Ten quantum particles joined as a tree with nine leaves: bounds from springs

Ten distinguishable particles of mass 1, except that number 10 has mass 4, move in the three-dimensional continuum at zero total momentum. They are bonded along 1–2, 2–3, 2–4, 2–5, 2–6, 2–7, 2–8, 2–9, 2–10, and H = Σpᵢ²/2mᵢ + Σ_bonds v(r), with ħ = 1. Bound the ground-state energy E for v = −1/r and v = r³.

Bounds are rounded outwards (lower ones down, upper ones up), and the constants in their formulas in the safe direction. Percentages come from the printed numbers.

If the kinetic energy is at least Σap², with each p conjugate to its bond, then E is at least the sum of the lowest levels e(a) of ap² + v. The naive split divides each particle's 1/2m equally among its bonds. Any springs kr²/2 on the bonds give a split that wastes nothing: if their ground state has ⟨r²⟩ = (3/2)D on a bond, then a = kD²/2 and p = Σₗ⟨rₗ·r⟩pₗ/⟨r²⟩ (optimized Hall–Post). In the tables D, a and e are rounded down in turn, and sums count each bond of a row. For k = 1 the normal modes' z = ω² solve (z − 1)⁷(4z² − 41z + 13) = 0, and are 0.328, 1, 1, 1, 1, 1, 1, 1, 9.92, so Σω = ΣD ≈ 10.72.
bonds | naive a | D | a
1–2, 2–3, 2–4, 2–5, 2–6, 2–7, 2–8, 2–9 | 1/2 + 1/18 = 5/9 | 1.237771 | 0.766038
2–10 | 1/18 + 1/8 = 13/72 | 0.820130 | 0.336306

For v = −1/r, scaling gives e(a) = −0.25/a. The best springs obey k ∝ 1/D^(3/2), solved by iteration (0.1 s) and rounded.
bond | naive e | e at k = 1 | tuned k | D | a | e
1–2 (×8) | −0.4500 | −0.3264 | 0.22 | 2.5892 | 0.7374 | −0.3391
2–10 | −1.3847 | −0.7434 | 1 | 0.9446 | 0.4461 | −0.5605
Summing over bonds gives E ≥ −4.9847 (naive), −3.3546 (k = 1) and −3.2733 (tuned k). Parabolas α + 0.124 kr²/2 that touch v lie above it, so envelope theory gives Σα + (3/2)Σω ≤ −4.3603 + 8.2525 × √0.124, and E ≤ −1.4542. A Gaussian with variances sD has ⟨H⟩ ≤ 2.0632/s − 4.7877/√s, so E ≤ −2.7774 at s = 0.743. Write it as exp(−ρ²/4s). Any function of this hyperradius ρ sees at most −0.30566∇² − 24.179/ρ in 27 dimensions, the operator that reproduces those terms, so E ≤ −2.8293. On a tree, a product of two-body ground states has no cross terms, so E ≤ 8 e(1) + e(5/8) ≤ −2.4000.
Thus −3.2733 ≤ E ≤ −2.8293. Relative to the best upper bound, the three splits fall short by 76%, 19% and 16%, and the envelope misses by 49%. Tuning the springs closes 15% of the gap left at k = 1.

For v = r³, scaling gives e(a) ≥ 3.45056 a^(3/5). The best springs obey k ∝ √D, solved by iteration (0.1 s) and rounded.
bond | naive e | e at k = 1 | tuned k | D | a | e
1–2 (×8) | 2.425 | 2.94062 | 1 | 1.239365 | 0.768012 | 2.94517
2–10 | 1.235 | 1.79444 | 0.84 | 0.880308 | 0.325475 | 1.75954
Summing over bonds gives E ≥ 20.635 (naive), 25.31940 (k = 1) and 25.32090 (tuned k). Parabolas α + 3.09 kr²/2 that touch v lie below it, so envelope theory gives Σα + (3/2)Σω ≥ −4.695 + 15.981 × √3.09, and E ≥ 23.397. A Gaussian with variances sD has ⟨H⟩ ≤ 3.9954/s + 75.729 s^(3/2), so E ≤ 25.406 at s = 0.262. Functions of its hyperradius see at most −0.59192∇² + 0.52535 ρ³ in 27 dimensions, so E ≤ 25.392. On a tree, a product of two-body ground states has no cross terms, so E ≤ 8 e(1) + e(5/8) ≤ 30.208, as e(1) ≤ 3.45057.
Thus 25.32090 ≤ E ≤ 25.392. Relative to the best upper bound, the three splits fall short by 19%, 0.29% and 0.28%, and the envelope misses by 7.9%. Tuning the springs closes 2% of the gap left at k = 1.